Casimir bounds for Mn₁₀ as a 10-site fragment of the square lattice

All 10 sites are Mn³⁺ (s = 2). H = Σ J Sᵢ·Sⱼ over 12 bonds (model values, cm⁻¹):
J = 10 on 1–2, 1–3, 2–4, 3–4, 4–5, 4–6, 5–7, 6–7, 7–8, 7–9, 8–10, 9–10
Bound E₀, the lowest of its 9,765,625 energies, by splitting H into solvable pieces.

Bounds are rounded outwards (lower ones down, upper ones up). Gaps, the slack and its shares come from the printed numbers.

If H is a sum of pieces, E₀ is at least the sum of their lowest eigenvalues. S(A) sums the spins on the sites A, so S(A)² = Σ s(s+1) + 2Σ Sᵢ·Sⱼ. Two such spins of sizes a and b, coupled to c (written a ⊗ b → c), have S(A)·S(B) = [c(c+1) − a(a+1) − b(b+1)]/2. Images are under the 16 symmetries generated by (5 6), (8 9), (2 3) and (1 10)(2 8)(3 9)(4 7).

Minimizing each bond, E₀ ≥ −12×10×2×(2 + 1) = −720. That would need S₄·S(2,3,5,6) = −4×6 = −24, below its minimum −18.

A star is a site with some of its neighbours. A linear program shares the couplings among stars:
  10 S₄·S(2,3,5,6) ≥ −10×2×(8 + 1) = −180; likewise S₇·S(5,6,8,9)
  10 S₁·S(2,3) ≥ −10×2×(4 + 1) = −100; likewise S₁₀·S(8,9)
So E₀ ≥ −2×180 − 2×100 = −560. Bicliques such as S(1,4)·S(2,3) gain nothing.

Any state's mean energy bounds E₀ from above. A collinear state with 2, 3, 5, 6, 8, 9 down satisfies every bond and gives −12×40 = −480. In a coupled state Sᵢ acts as gᵢS(A) (projection theorem), with g = 1 at first. Joining A to B adds the energy K times the product S(A)·S(B), where K = Σ J gᵢgⱼ over the bonds between them:
  Align S(2,3) to 4: g = 1/2.
  Align S(5,6) to 4: g = 1/2.
  Align S(8,9) to 4: g = 1/2.
  S(8,9) with S₁₀, 4 ⊗ 2 → 2: product (6 − 20 − 6)/2 = −10, K = 2×10×(1/2) = 10, energy −100; g scales by (20 − 10)/6 = 5/3 and −2/3.
  S(5,6) with S(8,9,10), 4 ⊗ 2 → 6: product (42 − 20 − 6)/2 = 8, K = 0, energy 0; g scales by (20 + 8)/42 = 2/3 and 1/3.
  S(5,6,8,9,10) with S₇, 6 ⊗ 2 → 4: product (20 − 42 − 6)/2 = −14, K = 2×10×(1/3) + 2×10×(5/18) = 110/9, energy −1540/9; g scales by (42 − 14)/20 = 7/5 and −2/5.
  S₁ with S(2,3), 2 ⊗ 4 → 2: product (6 − 6 − 20)/2 = −10, K = 2×10×(1/2) = 10, energy −100; g scales by (6 − 10)/6 = −2/3 and 5/3.
  S(1,2,3) with S(5…10), 2 ⊗ 4 → 6: product (42 − 6 − 20)/2 = 8, K = 0, energy 0; g scales by (6 + 8)/42 = 1/3 and 2/3.
  S(1,2,3,5…10) with S₄, 6 ⊗ 2 → 4: product (20 − 42 − 6)/2 = −14, K = 2×10×(5/18) + 2×10×(14/45) = 106/9, energy −1484/9.
So E₀ ≤ −2×100 − 1540/9 − 1484/9 = −536, with S = 4.

method | certified E₀ | relative gap to −549.26
12 bonds | ≥ −720.00 | 31%
+ 30 stars | ≥ −560.00 | 2.0%
+ 3 bicliques | ≥ −560.00 | 2.0%
+ mixtures of S(A)², S(B)², S(A)·S(B) (0.4 s) | ≥ −560.00 | 2.0%
SDP, ⟨O†O⟩ ≥ 0 for O linear in the spins (14 moments, <0.1 s) | ≥ −720.01 | 31%
SDP, O quadratic (209 moments, 0.2 s) | ≥ −549.81 | 0.10%
collinear | ≤ −480.00 | 13%
coupled | ≤ −536.00 | 2.4%
matrix-product state (80 multiplets kept, S = 4, 2 s) | ≤ −549.26 | 0

Uncertified ⟨Sᵢ·Sⱼ⟩, averaged over images, in the matrix-product state (coupled state in brackets): −4.91 (−5.00) on 1–2, −4.40 (−3.89) on 2–4, −4.42 (−4.51) on 4–5. The last split's slack, −549.26 + 560 = 10.74, divides among its pieces by how far their means in that state (from unrounded correlations) exceed their minima:
piece | mean | minimum | share with images
10 S₄·S(2,3,5,6) | −176.34 | −180 | 68%
10 S₁·S(2,3) | −98.29 | −100 | 32%